A sum of squares for three coupled anharmonic coordinates

(a) A particle in three dimensions has H = −∇² + V with V = 9x²y² + y⁴/2 + y²z²/2 + 2z⁴ + x²/2 + 2y² − z²/2 (ħ²/2m = 1). E₀ is its lowest energy. Enclose E₀ between a sum of squares and a Gaussian.
(b) As in (a), with V = 9x²y² + y⁴/2 + y²z²/2 + 4z⁴ + x²/2 + 2y² − z²/2.
(c) As in (a), with V = 9x²y² + y⁴/2 + y²z²/2 + 9z⁴ + x²/2 + 2y² − z²/2.

Bounds are rounded outwards (lower ones down, upper ones up). Gaps and percentages come from the rounded numbers as printed.

(a) For any real vector field W, H = ΣAᵢ†Aᵢ + U with Aᵢ = ∂ᵢ + Wᵢ and U = V + div W − |W|². So E₀ ≥ min U.

W = (2x/3, 2y/3, 2z/3) has div W = 2 and |W|² = 4x²/9 + 4y²/9 + 4z²/9, so
  U = 9x²y² + y⁴/2 + y²z²/2 + 2z⁴ + x²/18 + 14y²/9 − 17z²/18 + 2
    = (1/2)(y² − 3z²/2 + 5/9)² + (7/8)(z² − 4/63)² + 9x²y² + 2y²z² + x²/18 + y² + 2089/1134
and E₀ ≥ 2089/1134 > 1.84.

W = (2x/3, 5y/3, 4z/3) has div W = 11/3 and |W|² = 4x²/9 + 25y²/9 + 16z²/9, so
  U = 9x²y² + y⁴/2 + y²z²/2 + 2z⁴ + x²/18 − 7y²/9 − 41z²/18 + 11/3
    = (1/2)(y² + z²/2 − 7/9)² + (15/8)(z² − 68/135)² + 9x²y² + x²/18 + 7019/2430
and E₀ ≥ 7019/2430 > 2.88.

Upper bound. Let ψ² be Gaussian with variances (α, β, δ) and mean 0, so that its kinetic energy is 1/(4α) + 1/(4β) + 1/(4δ). Here ⟨V⟩ = 9αβ + 3β²/2 + βδ/2 + 6δ² + α/2 + 2β − δ/2. With α = 2/5, β = 1/5 and δ = 3/10, E₀ ≤ (5/8 + 5/4 + 5/6) + (18/25 + 3/50 + 3/100 + 27/50 + 1/5 + 2/5 − 3/20) = 541/120 < 4.51.

So 2.88 ≤ E₀ ≤ 4.51, a gap of 37% of the zero-point energy (4.40). Numerically (uncertified) E₀ ≈ 4.367. On the same scale the lower bounds 1.84 and 2.88 miss it by 57% and 34%, and the upper by 3.3%.

(b) W = (2x/3, 2y/3, 2z/3) has div W = 2 and |W|² = 4x²/9 + 4y²/9 + 4z²/9, so
  U = 9x²y² + y⁴/2 + y²z²/2 + 4z⁴ + x²/18 + 14y²/9 − 17z²/18 + 2
    = (1/2)(y² + z²/2 − 4/9)² + (31/8)(z² − 26/279)² + 9x²y² + x²/18 + 2y² + 9379/5022
and E₀ ≥ 9379/5022 > 1.86.

W = (2x/3, 5y/3, 5z/3) has div W = 4 and |W|² = 4x²/9 + 25y²/9 + 25z²/9, so
  U = 9x²y² + y⁴/2 + y²z²/2 + 4z⁴ + x²/18 − 7y²/9 − 59z²/18 + 4
    = (1/2)(y² − 7/9)² + 4(z² − 59/144)² + 9x²y² + y²z²/2 + x²/18 + 581/192
and E₀ ≥ 581/192 > 3.02.

Upper bound. Here ⟨V⟩ = 9αβ + 3β²/2 + βδ/2 + 12δ² + α/2 + 2β − δ/2. With α = 2/5, β = 1/5 and δ = 1/5, E₀ ≤ (5/8 + 5/4 + 5/4) + (18/25 + 3/50 + 1/50 + 12/25 + 1/5 + 2/5 − 1/10) = 981/200 < 4.91.

So 3.02 ≤ E₀ ≤ 4.91, a gap of 40% of the zero-point energy (4.75). Numerically (uncertified) E₀ ≈ 4.739. On the same scale the lower bounds 1.86 and 3.02 miss it by 61% and 36%, and the upper by 3.6%.

(c) W = (2x/3, 2y/3, 2z/3) has div W = 2 and |W|² = 4x²/9 + 4y²/9 + 4z²/9, so
  U = 9x²y² + y⁴/2 + y²z²/2 + 9z⁴ + x²/18 + 14y²/9 − 17z²/18 + 2
    = (1/2)(y² + z²/2 − 4/9)² + (71/8)(z² − 26/639)² + 9x²y² + x²/18 + 2y² + 2411/1278
and E₀ ≥ 2411/1278 > 1.88.

W = (2x/3, 5y/3, 2z) has div W = 13/3 and |W|² = 4x²/9 + 25y²/9 + 4z², so
  U = 9x²y² + y⁴/2 + y²z²/2 + 9z⁴ + x²/18 − 7y²/9 − 9z²/2 + 13/3
    = (1/2)(y² + z²/2 − 7/9)² + (71/8)(z² − 148/639)² + 9x²y² + x²/18 + 4543/1278
and E₀ ≥ 4543/1278 > 3.55.

Upper bound. Here ⟨V⟩ = 9αβ + 3β²/2 + βδ/2 + 27δ² + α/2 + 2β − δ/2. With α = 1/3, β = 1/6 and δ = 1/6, E₀ ≤ (3/4 + 3/2 + 3/2) + (1/2 + 1/24 + 1/72 + 3/4 + 1/6 + 1/3 − 1/12) = 197/36 < 5.48.

So 3.55 ≤ E₀ ≤ 5.48, a gap of 36% of the zero-point energy (5.29). Numerically (uncertified) E₀ ≈ 5.284. On the same scale the lower bounds 1.88 and 3.55 miss it by 64% and 33%, and the upper by 3.7%.